# Selected configuration interaction with a rigorous bound on everything left out: 3 electrons in 4 orbitals of Ni(OH)₂⁻ with its O4–H5 bond stretched to 1.30 Å

Ni(OH)₂⁻, bent to 120°, with its O4–H5 bond stretched from 0.96 to 1.30 Å. We keep 3 electrons in 4 localized ROHF/def2-SVP orbitals of the doublet, and freeze the other 44. Filled in the mean field: 1 = σ(O4–H5). Half filled: 2 = dyz(Ni). Empty: 3 = s(Ni), 4 = σ*(O4–H5). The exchange integrals (pq|pq) listed below are rounded up, to keep the repulsion positive.

H = Σ h_pq E_pq + ½ Σ (pq|rs) (E_pq E_rs − δ_qr E_ps), where E_pq = a†_p↑ a_q↑ + a†_p↓ a_q↓. It is defined by these rounded integrals, in units of 10 millihartree, with h_pq = h_qp and (pq|rs) = (qp|rs) = (rs|pq). Any others are zero.
h11 = −122, h22 = −73, h33 = −48, h44 = −71, h12 = 2, h14 = −10, h23 = −1, h24 = 2, h34 = 5
(11|11) = 62, (11|22) = 24, (11|33) = 23, (11|44) = 61, (22|22) = 97, (22|33) = 47, (22|44) = 24, (33|33) = 34, (33|44) = 24, (44|44) = 63
(12|12) = 1, (13|13) = 1, (14|14) = 20, (23|23) = 2, (24|24) = 1, (34|34) = 1
(11|13) = 1, (11|14) = 5, (11|24) = −1, (22|12) = −2, (22|13) = −1, (22|14) = 5, (22|24) = 2, (33|12) = −1, (33|13) = −1, (33|14) = 5, (33|24) = 1, (44|13) = 1, (44|14) = 5, (44|24) = −1, (44|34) = 1
(12|14) = −1, (14|34) = 1

Proved bounds are rounded outwards, and the gaps between them come from the printed numbers. Means, estimates and other approximate numbers below are rounded one at a time, so a list of them can miss its exact total in the last digit, and one that shows as zero may just be small.

Let E be the lowest energy of 3 electrons with total spin 1/2. Diagonalizing H among a few configurations gives an upper bound, and second-order perturbation theory estimates what the others add. The aim is to turn that estimate into a lower bound, without using any matrix element between two of the others. Write n1 = E_11, T12 = E_12 + E_21 and so on.

## A cheap bound that depends only on the occupations

Let δn = n − (2, 1, 0, 0), and let X_pq be δn_p for p = q and T_pq for p < q. Let W = ½ Σ (pq|rs) X_pq X_rs, summed over p ≤ q and r ≤ s. Then H − W is a one-electron operator, which is h plus the mean field's Hartree potential, less its Hartree energy and the self-interaction ½ Σ (pr|rq) E_pq:
H − W = −231 − 16 δn1 + 21.5 δn2 + 26 δn3 + 32.5 δn4 + T12 + 0.5 T13 − T23 + 2 T24 + 4.5 T34
Completing the square on each T in W leaves a screened repulsion between the δn alone. Rounded, with its diagonal lowered until an exact Cholesky factorization shows that W − W′ is a sum of squares, it is
W′ = 29 δn1² + 43.5 δn2² + 14.5 δn3² + 29 δn4² + 26 δn1 δn2 + 24 δn1 δn3 + 58 δn1 δn4 + 41 δn2 δn3 + 26 δn2 δn4 + 25 δn3 δn4
Squaring a_p ± a_q and its adjoint shows that ±T_pq is at most n_p + n_q, at most 4 − n_p − n_q, and so at most 2. Bound each T in H − W by the first of these if the mean field puts fewer than two electrons in p and q, by the second if it puts more, and otherwise by 2. Then H ≥ M, where
M = −236 − 15 δn1 + 19.5 δn2 + 20.5 δn3 + 26 δn4 + W′

From here on, write the occupations in a row, and measure energies from that of the mean-field determinant 2100, which is −208. M is −28 there, so it is a poor bound by itself. But it is positive for most occupations, and only two of the 16 ways to occupy the orbitals with this spin have M ≤ 0:
2100: −28, 2010: −10

## Completing the square on the coupling

Let P project on some chosen occupations, with all their spin couplings, and Q on the rest. Take an energy L below the M of all the rest, and let D = Q (M − L) Q and C = Q H P. Then
H − L = (D + C)† D⁻¹ (D + C) + Q (H − M) Q + [P (H − L) P − C† D⁻¹ C].
The first two terms are nonnegative, so E ≥ L whenever the small matrix in brackets is. That matrix is second-order perturbation theory, with M in its denominators in place of the true energies. In each round below, the matrix in brackets was checked to be positive in exact arithmetic, and the upper bound, which is the lowest eigenvalue of PHP rounded up, was checked too. We stop if the two bounds differ by less than 1 millihartree plus 12% of the upper bound's size. Start with P as the occupations just listed.

## Round 1

P has two states. The upper bound is −0.04, and the highest L that works is −6.70. The lowest eigenvector x of the matrix in brackets has its main weights of about 1.00 on 2100.
For the main occupations outside P, the table shows the length v of the part of Hx that has them, the mean energy H̄ of that part, and how much it lowers the energy of x in perturbation theory and in the bound. The table has up to ten of them, those for which its last column is largest.

| occupations | v | H̄ | M | v²/(H̄ − L) | v²/(M − L) |
| --- | --- | --- | --- | --- | --- |
| 2001 | 1.24 | 57.0 | 25 | 0.02 | 0.05 |
| 1110 | 0.07 | 58.5 | 27 | 0.00 | 0.00 |
| 1002 | 0.05 | 109.0 | 66 | 0.00 | 0.00 |
| 0210 | 0.05 | 203.0 | 157 | 0.00 | 0.00 |
| 0201 | 1.00 | 135.0 | 94 | 0.01 | 0.01 |
| 0120 | 1.00 | 165.0 | 121 | 0.01 | 0.01 |
| 0111 | 0.07 | 110.5 | 69 | 0.00 | 0.00 |
| 0102 | 19.98 | 103.0 | 54 | 3.64 | 6.58 |
| 0012 | 0.97 | 128.0 | 74 | 0.01 | 0.01 |

Summed over everything outside P, with unrounded values, the energy of x is lowered by about 3.68 in perturbation theory and by 6.65 in the bound.
In the table, the difference is largest for 0102, so move that into P.

## Round 2

P has three states. The upper bound is −3.78, and the highest L that works is −3.91. The lowest eigenvector x of the matrix in brackets has its main weights of about 0.96 on 2100 and 0.03 on 0102.

Summed over everything outside P, with unrounded values, the energy of x is lowered by about 0.08 in perturbation theory and by 0.13 in the bound.
The two bounds are now close, so stop here.

## Result

So −211.91 ≤ E ≤ −211.78 is proved for this Hamiltonian. The window is 0.13 wide (about 1.3 millihartree), against the 3.78 by which the upper bound lies below the mean-field determinant. Diagonalizing in floating point gives E ≈ −211.85, which isn't part of the proof.